A bulk exciton with Rashba coupling in both bands

In effective atomic units, H = ½p² + 0.75(σ_xp_y − σ_yp_x) − 0.2(τ_xp_y − τ_yp_x) − 1/r describes the relative motion at zero total momentum, with Pauli matrices σ and τ for the two carriers and no exchange. Enclose E, the lowest level with J_z = L_z + (σ_z + τ_z)/2 = 1 and odd parity in z, in the 3D continuum.

Bounds are rounded outwards (lower ones down, upper ones up). Gaps and percentages come from the printed numbers.

Without the attraction, H₀ has the lowest band ½p² − √((0.95p_y)² + (0.95p_x)²). Its minimum is at |p| = 0.95, where the energy is E₀ = −0.95²/2 = −0.45125.

Absorbing the coupling into a matrix gauge field costs at most (0.9025 + 0.9025)/2, so the diamagnetic inequality in z > 0 gives E ≥ −0.125 − 0.9025 = −1.0275. Giving 0.17p² to the attraction puts its lowest level in this sector, n = 2, at −0.125/0.34. Then the band of H₀ − 0.17p² starts at −0.95²/1.32 = −361/528. Together, E ≥ −1.0514. From above, the trial function r e^(−λr) with nℓ, m, spin = 2p, 0, ↑↑ has ⟨H⟩ = 0.5λ² − 0.5λ, and λ = 0.5 gives E ≤ −0.125.

To prove E ≥ ε, show that H − ε has no negative eigenvalue. For a share t of the kinetic energy, write H − ε = [t(p² + λ²)/2 − 1/r] + W. The bracket is diagonal in the Sturmians, which are Coulomb functions with the common exponent λ and ⟨1/r⟩ = 1. Its entries are tλn − 1, with n = radial nodes + ℓ + 1, so only the first few are negative. If W ≥ 0, then W ≥ WP(PWP)⁻¹PW for any projector P (Aronszajn), and with P on a few Sturmians that leaves a finite matrix. For one function φ, with w = ⟨s, Wφ⟩ on each Sturmian s, the determinant changes sign, so that one negative eigenvalue is lifted, if ⟨φ, Wφ⟩ + Σw²/(tλn − 1) < 0. Sturmians left out of a table have w = 0.

Take t = 0.29, λ = 1.3 and ε = −0.89. Then the band of H₀ − 0.145p² starts at −0.95²/1.42 = −361/568. That is at least ε + tλ²/2 = −0.64495, so W ≥ 0. For the single Sturmian φ with nℓ, m, spin = 2p, 0, ↑↑,
  Wφ = [1.846/r + 0.045 + 0.75(σ_xp_y − σ_yp_x) − 0.2(τ_xp_y − τ_yp_x)]φ.
The table has each operator's element between s and φ at λ = 1. By scaling, w is their sum with the weights 0.045/1.3 ≈ 0.034615, 0.75 and −0.2, plus 1.846 for s = φ.
s (nℓ, m, spin) | overlap | σ_xp_y − σ_yp_x | τ_xp_y − τ_yp_x | w | tλn − 1 | w²/(tλn − 1)
2p, 0, ↑↑ | 2 | 0 | 0 | 1.915 | −0.246 | −14.91
3p, 0, ↑↑ | −1 | 0 | 0 | −0.03462 | 0.131 | 0.0091
3d, 1, ↑↓ | 0 | 0 | −√2 | 0.2828 | 0.131 | 0.6105
3d, 1, ↓↑ | 0 | −√2 | 0 | −1.061 | 0.131 | 8.593
The last column and ⟨φ, Wφ⟩ = 1.915 add up to −3.8 < 0. That lifts the bracket's only negative entry, so E ≥ −0.89.

Now P takes all Sturmians with n ≤ N. The upper bound is Rayleigh–Ritz's in the same shells, with its own λ, and both are checked in interval arithmetic.
N | functions | λ | t | lower | upper | gap/binding | seconds, given λ
2 | 1 | 1.3 | 0.29 | −0.89 | −0.12 | 4.5 | 0.009
3 | 4 | 1.2 | 0.25 | −0.79 | −0.38 | 2.4 | 0.008
4 | 9 | 1.2 | 0.21 | −0.73 | −0.51 | 1.3 | 0.008
6 | 25 | 1.2 | 0.16 | −0.658 | −0.597 | 0.36 | 0.009
8 | 49 | 1.2 | 0.143 | −0.6307 | −0.6162 | 0.085 | 0.02
11 | 100 | 1.2 | 0.137 | −0.62244 | −0.62125 | 0.0070 | 0.03
15 | 196 | 1.2 | 0.137 | −0.621787 | −0.621757 | 1.8e-4 | 0.08
21 | 400 | 1.2 | 0.137 | −0.621772181 | −0.621772097 | 4.9e-7 | 0.3
The binding energy obeys 0.170522097 ≤ E₀ − E ≤ 0.170522181, and relative gaps use its lower end. The earlier lower bounds fall short of the best upper one by 238% (diamagnetic inequality), 252% (shared kinetic energy) and 157% (one-function projection).

Perturbation theory from −1/8 adds −0.6025 (ℓ = 2) at second order. Its total, −0.728, is below the best lower bound by 62% of the binding energy.

Keeping only the lowest angular momenta, at N = 15 and the same λ, with t searched afresh:
max ℓ | its weight in ψ at N = 21 (uncertified) | lower | upper
1 | 0.1248 | −0.88 | −0.12
2 | 0.2865 | −0.79 | −0.38
3 | 0.2603 | −0.73 | −0.531
4 | 0.1535 | −0.680 | −0.576
5 | 0.0931 | −0.654 | −0.602

The best Ritz function's moments (uncertified), with the first trial's in brackets, are ⟨1/r⟩ ≈ 0.301 (0.250), ⟨r⟩ ≈ 4.08 (5.00), ⟨σ_xp_y − σ_yp_x⟩ ≈ −0.994 (0), ⟨τ_xp_y − τ_yp_x⟩ ≈ 0.985 (0), ⟨σ_z⟩ ≈ 0.0368 (1.00) and ⟨σ·τ⟩ ≈ −0.974 (1.00).

Varying a factor on the coupling:
factor | E₀ | binding at least | at most
0.3 | −0.04061 | 0.13446 | 0.13447
0.7 | −0.2211 | 0.15657 | 0.15658
1 | −0.45125 | 0.17052 | 0.17053
1.4 | −0.8845 | 0.18376 | 0.18378

The sector's lowest level of H + g(σ_xp_y − σ_yp_x) is concave in g, and its slope is the mean ⟨σ_xp_y − σ_yp_x⟩. So the chords between lower bounds at ±g and E ≤ −0.621772097 enclose that mean.
g | lower at g | lower at −g | mean ≥ | ≤
0.2 | −0.839645940 | −0.441786301 | −1.09 | −0.89
0.02 | −0.641845563 | −0.602077723 | −1.004 | −0.984
0.002 | −0.623762459 | −0.619785707 | −0.9952 | −0.9931